Certifying the spin gap of a nine-site piece of the triangular lattice in the Hubbard model

The sites, with one orbital each, lie on a triangular grid:

 1   2   3
       4   5   6   7
             8   9

The 13 nearest-neighbour bonds are 1–2–…–7, 8–9, 2–4, 3–5, 5–8, 6–8, 6–9 and 7–9. The Hamiltonian is H = −t Σ hᵢⱼ + U Σ nᵢ↑nᵢ↓, where hᵢⱼ = Σσ (c†ᵢσ cⱼσ + h.c.) hops along a bond. Here t = 1 and U = 2, so energies are in units of t.

For nine electrons in this finite lattice model, E(S) is the lowest energy with total spin S. Which spin lies lowest, and by how much?

Bounds are rounded outwards (lower ones down, upper ones up). Gaps and percentages come from the rounded numbers.

The one-electron levels are −3.189, −2.346, −0.804, −0.140, 0.579, 1, 1.277, 1.559 and 2.065, so nine free electrons leave an open shell, with one in the orbital at 0.579. Site by site, the frontier orbital is (0.35, −0.20, −0.12, −0.12, 0.39, 0.37, 0.31, −0.36, −0.55) at 0.579. The odd ring on sites 6, 8 and 9 puts the graph outside Lieb's theorem. The table has the first four of the five possible spins.

S | multiplets | free electrons | E(S) ≤ (numerical eigenvector)
1/2 | 8,820 | −12.38 | −8.351
3/2 | 5,760 | −11.24 | −7.762
5/2 | 1,215 | −9.16 | −6.362
7/2 | 80 | −5.25 | −3.683

The trial states suggest Δ = E(3/2) − E(1/2) ≈ 0.589, but a positive lower bound on Δ needs a lower bound on E(3/2) above −8.351. We minimize ⟨H⟩ over moments for which ⟨A†B⟩ is a positive semidefinite matrix, and verify the dual solution in interval arithmetic. The sector enters as ⟨A†Z⟩ = 0 for Z = Σnᵢ − 9 and the total Sᶻ − S and S⁺, which annihilate a multiplet's top state. Moments are averaged over the symmetry (3↔4). Rung 0 draws A and B from 1, cᵢσ, nᵢ, nᵢ↑nᵢ↓, cᵢ↑cᵢ↓ and the spins Sᵢ, and each later rung adds a family, all together with adjoints, spin-rotated images and i ↔ j.

rung | added | moments | seconds | E(1/2) ≥ | E(3/2) ≥ | Δ ≥ | Δ ≤
0 | – | 398 and 398 | 0.2 | −11.877 | −11.082 | −2.731 | 4.115
1 | nᵢ↓cᵢ↑ on the 9 sites | 570 and 570 | 0.3 | −9.004 | −8.214 | 0.137 | 1.242
2 | Sᶻᵢcⱼ↑ + S⁻ᵢcⱼ↓ on the 13 bonds | 1496 and 1496 | 3.2 | −8.542 | −7.943 | 0.408 | 0.780
3 | Sᶻᵢcₖ↑ + S⁻ᵢcₖ↓ on the 10 pairs i, k two bonds apart | 2601 and 2601 | 16 | −8.468 | −7.895 | 0.456 | 0.706
4 | c†ⱼ↓cᵢ↑cᵢ↓ on the 13 bonds | 4354 and 4354 | 57 | −8.436 | −7.862 | 0.489 | 0.674

Rung 1 is the first to prove Δ > 0, and the last bracket is 31% as wide as the expected gap. For the other spins, rung 1 without the condition on S⁺ gives E(S) ≥ −6.640 for all S ≥ 5/2. So the ground state is a doublet, and these bounds put every other spin at least 0.489 higher. The differences of each rung's two lower bounds, 0.790, 0.599, 0.573 and 0.574 from rung 1 on, are only estimates. At rung 2, a rotation-invariant mixture with only ⟨S²⟩ ≥ 15/4 has 736 moments and gives E(3/2) ≥ −8.571, a loss of 0.628. Keeping Sᶻ = 3/2 but dropping the condition on S⁺ gives −7.943, with no loss at these digits.

Some uncertified moments at rung 4, beside the symmetry-averaged trial states', are:

moment | S = 1/2, optimum | S = 1/2, trial | S = 3/2, optimum | S = 3/2, trial
⟨Sᶻ₁⟩ | 0.041 | 0.038 | 0.251 | 0.251
⟨Sᶻ₂⟩ | −0.008 | −0.011 | −0.030 | −0.059
⟨Sᶻ₃⟩ | 0.016 | 0.006 | 0.300 | 0.320
⟨Sᶻ₅⟩ | 0.034 | 0.039 | 0.024 | 0.006
⟨Sᶻ₆⟩ | 0.112 | 0.123 | 0.100 | 0.094
⟨Sᶻ₇⟩ | 0.015 | 0.00007 | 0.168 | 0.170
⟨Sᶻ₈⟩ | 0.083 | 0.080 | 0.209 | 0.219
⟨Sᶻ₉⟩ | 0.190 | 0.219 | 0.179 | 0.178
⟨h₁₂⟩ | 1.550 | 1.584 | 1.257 | 1.312
⟨h₂₃⟩ | 0.671 | 0.652 | 0.838 | 0.839
⟨h₃₄⟩ | 1.427 | 1.495 | 0.313 | 0.248
⟨h₃₅⟩ | 0.691 | 0.676 | 0.785 | 0.787
⟨h₅₆⟩ | 0.909 | 0.912 | 0.919 | 0.943
⟨h₅₈⟩ | 1.000 | 1.036 | 0.822 | 0.821
⟨h₆₇⟩ | 1.042 | 1.079 | 1.024 | 1.045
⟨h₆₈⟩ | 0.663 | 0.645 | 0.716 | 0.719
electrons per orbital at −0.140 | 1.839 | 1.893 | 1.047 | 1.012
electrons per orbital at 0.579 | 0.933 | 0.942 | 0.979 | 0.984
electrons per orbital at 1.000 | 0.099 | 0.051 | 0.947 | 1.000
electrons per orbital at 1.277 | 0.140 | 0.140 | 0.122 | 0.080
electrons per orbital at 1.559 | 0.083 | 0.070 | 0.062 | 0.043

For other values of U the first rungs give these lower bounds on Δ.

U | E(1/2) ≤ | E(3/2) ≤ | difference | rung 1 | rung 2
−8 | −37.651 | −31.621 | 6.030 | 4.728 | 5.077
−2 | −17.562 | −15.581 | 1.981 | 1.623 | 1.743
1 | −10.207 | −9.383 | 0.824 | 0.695 | 0.768
4 | −5.611 | −5.316 | 0.295 | −0.791 | −0.108
8 | −3.188 | −3.006 | 0.182 | −1.112 | −0.180
16 | −1.707 | −1.576 | 0.131 | −0.732 | −0.046